Glauber dynamics of the Blume–Capel model on the square lattice

Every site of the square lattice (each site has 4 neighbours) has a spin +, 0 or −. A configuration's weight has a factor 4/3 per bond that is ++ or −− (its inverse if +−). At rate 1 each site is redrawn given the rest. Bound the generator's least nonzero decay rate Δ, for all large periodic systems whose sides are multiples of 6 cells.

All bounds and ranges are rounded outwards (lower limits down, upper ones up). The percentage width comes from the printed bounds.

Dobrushin's bound. A one-site difference between two coupled copies heals at rate 1. It spreads to a neighbour no faster than its influence, the total variation by which it changes that neighbour's law. So Δ ≥ 1 − Σ influence. Throughout, outside neighbours are treated as independent, even if shared or adjacent, which only adds cases. A site's law, as one neighbour (the partner) changes, with one row for each value of its odds, up to symmetry:
other neighbours | odds +:0:− without the partner | odds if the partner is +, 0, − | influence (decimals rounded up)
+0− | 1:1:1 | 16:12:9, 1:1:1, 9:12:16 | 7/37
++− | 16:12:9 | 256:144:81, 16:12:9, 1:1:1 | 287/1443
++0 | 256:144:81 | 4096:1728:729, 256:144:81, 16:12:9 | 0.1927
+++ | 4096:1728:729 | 65536:20736:6561, 4096:1728:729, 256:144:81 | 0.1738
With the largest influences rounded up, 1 − (4·0.1989) gives Δ ≥ 0.2044.

Pairs. Minus the generator is a sum H of projectors hₓ = 1 − (conditional average over site x), which commute unless adjacent, so H² ≥ H + Σ{h,h′} over bonds. Also {h,h′} ≥ −c(h + h′), with c the two sites' maximal correlation given the rest. The largest distinct values:
their odds without each other | joint weights | c²
256:144:81, 1:1:1 | [[4096,3072,2304], [1728,1728,1728], [729,972,1296]] | 0.0307
256:144:81, 9:12:16 | [[4096,4096,4096], [1728,2304,3072], [729,1296,2304]] | 0.0299
16:12:9, 16:12:9 | [[256,144,81], [144,108,81], [81,81,81]] | 0.0328
16:12:9, 1:1:1 | [[256,192,144], [144,144,144], [81,108,144]] | 0.0344
16:12:9, 9:12:16 | [[256,256,256], [144,192,256], [81,144,256]] | 0.0333
1:1:1, 1:1:1 | [[16,12,9], [12,12,12], [9,12,16]] | 49/1369
So c ≤ 7/37. Then 1 − (4·7/37) gives Δ ≥ 9/37.

Clusters. A semidefinite program shares the products in H² among the bonds and the connected sets of k sites, so that each set's Σb{h,h′} + Σah is ≥ 0 for every boundary. Then Δ ≥ 1 − Σa, summed over the sets that contain a site.
k | shapes | boundary cases | Δ ≥ (each a constant) | Δ ≥ (each a depends on the neighbours) | unknowns in the latter | seconds
2 | 1 | 28 | 0.243 | 0.279 | 21 | 0.05
3 | 1 | 168 | 0.253 | 0.289 | 74 | 2
Without the positive products of non-neighbours, k = 3 gives 0.287.

Upper bound. Δ ≤ ⟨H²⟩/⟨H⟩ for any test function. Take Σεₓuₓ, with u = 1, 0, −1 on +, 0, − and ε of one sign. With dₓ = hₓuₓ, the ratio is 1 + 2Σ_bonds Re(ε*ε′)⟨dd′⟩/Σ_sites |ε|²⟨d²⟩. Each average lies between its extremes over all boundary conditions of a surrounding patch:
patch | ⟨d²⟩ | ⟨dd′⟩ | Δ ≤
8 sites (0.04 s) | 0.553 to 0.605 | −0.108 to −0.09 | 0.405
10 sites (0.07 s) | 0.566 to 0.599 | −0.106 to −0.093 | 0.379
12 sites (0.3 s) | 0.573 to 0.597 | −0.105 to −0.096 | 0.357
Per cell, the last is 1 + (−4·0.096)/(0.597). So 0.289 ≤ Δ ≤ 0.357, a width of 19% of the upper bound.